The transverse-field Ising model on a 9-site fragment of the square lattice, at Γ = 1.5

With Pauli matrices on 9 sites, H = C − Γ Σ Xᵢ and C = Σ J ZᵢZⱼ over 10 bonds:
J = 1 on 1–3, 2–3, 2–5, 3–6, 4–5, 4–8, 5–6, 5–9, 7–8, 8–9
Bound the lowest energy E₀.

Bounds are rounded outwards (lower ones down, upper ones up), and the values g(b) are rounded down before they are summed. Errors come from the printed bounds.

C is least, −10, in 2 configurations, such as {3,5,8} down. So −10 − 9×1.5 = −23.5 ≤ E₀ ≤ −13.5, the energy with every X = 1. Give each site half of its bonds' energy, of size at most ½Σ|J|. Xᵢ anticommutes with that, so E₀ ≥ −2×√(1.5² + 0.5²) − 4×√(1.5² + 1²) − 2×√(1.5² + 1.5²) − √(1.5² + 2²) ≥ −17.117.

No off-diagonal element is positive, so E₀ ≥ min Hψ/ψ over configurations, for any ψ > 0 (Barta). Take ψ = r^(C/2) with r = 0.743. If flipping site i raises C by 2bᵢ, then Hψ/ψ = Σ g(bᵢ) with g(b) = −b/2 − 1.5×0.743ᵇ, which is at least −2.458 at b = 4, −2.116 at 3, −1.829 at 2, −1.615 at 1, −1.5 at 0, −1.519 at −1, −1.718 at −2, −2.157 at −3, −2.922 at −4. The worst configuration at each value of C:
C | configurations | down spins of the worst | Hψ/ψ
−10 | 2 | {3,5,8} | g(4) + 2g(3) + 4g(2) + 2g(1) ≥ −17.236
−8 | 4 | {1,3,5,8} | g(4) + g(3) + 4g(2) + 2g(1) + g(−1) ≥ −16.639
−6 | 26 | {1,3,5,7,8} | g(4) + 4g(2) + 2g(1) + 2g(−1) ≥ −16.042
−4 | 48 | {3,5} | g(4) + g(3) + 2g(2) + g(1) + 2g(0) + g(−1) + g(−3) ≥ −16.523
−2 | 100 | {3,8} | 2g(3) + 2g(1) + 4g(0) + g(−4) ≥ −16.384
0 | 152 | {1,2,6} | g(3) + 2g(2) + g(1) + g(0) + g(−1) + 2g(−2) + g(−3) ≥ −16.001
2 | 100 | {3,7} | g(3) + 2g(1) + 2g(0) + g(−1) + 2g(−2) + g(−4) ≥ −16.223
4 | 48 | {3} | g(3) + g(1) + 2g(0) + g(−1) + 2g(−2) + g(−3) + g(−4) ≥ −16.765
6 | 26 | {1,3} | g(1) + 2g(0) + 2g(−1) + 2g(−2) + g(−3) + g(−4) ≥ −16.168
8 | 4 | {1} | g(1) + 2g(−1) + 4g(−2) + g(−3) + g(−4) ≥ −16.604
10 | 2 | {} | 2g(−1) + 4g(−2) + 2g(−3) + g(−4) ≥ −17.146
So Barta's bound is E₀ ≥ −17.236.

The eigenvector certifies −15.49091 ≤ E₀ ≤ −15.49090. It has mean X ≈ 0.80, and weight ≈ 0.15 on the 2 minima of C. Optimized Barta and Rayleigh bounds, with sizes counted after symmetry, and errors from that upper end relative to the 1.9909 that it gains below −13.5:
  log ψ ∝ C (1 parameter): −17.214 (87%) and −15.351 (7.0%)
  a weight per bond (3 parameters): −17.123 (82%) and −15.357 (6.7%)
  + ZᵢZⱼ at distance 2 (7 parameters): −15.937 (22%) and −15.467 (1.2%)
  + all ZᵢZⱼ (13 parameters): −15.776 (14%) and −15.4832 (0.39%)
  + any function of each bᵢ (16 parameters): −15.631 (7.0%) and −15.4870 (0.20%)
Minimizing ⟨H⟩ subject only to ⟨O†O⟩ ≥ 0 needs no enumeration. It gives −15.728 (12%; 43 moments) with O spanned by 1 and single Paulis, −15.728 (12%; 67 moments) with bond ZZ too and −15.511 (1.0%; 271 moments, 0.2 s) with all bond strings.

The two simple lower bounds at other fields, each retuned:
Γ | anticommutation ≥ | r | Barta ≥ | E₀ ≤
0.25 | −10.30 | 0.432 | −10.46 | −10.15
1 | −13.74 | 0.666 | −13.90 | −12.40
3 | −29.05 | 0.851 | −29.08 | −27.87
10 | −90.65 | 0.9514 | −90.66 | −90.25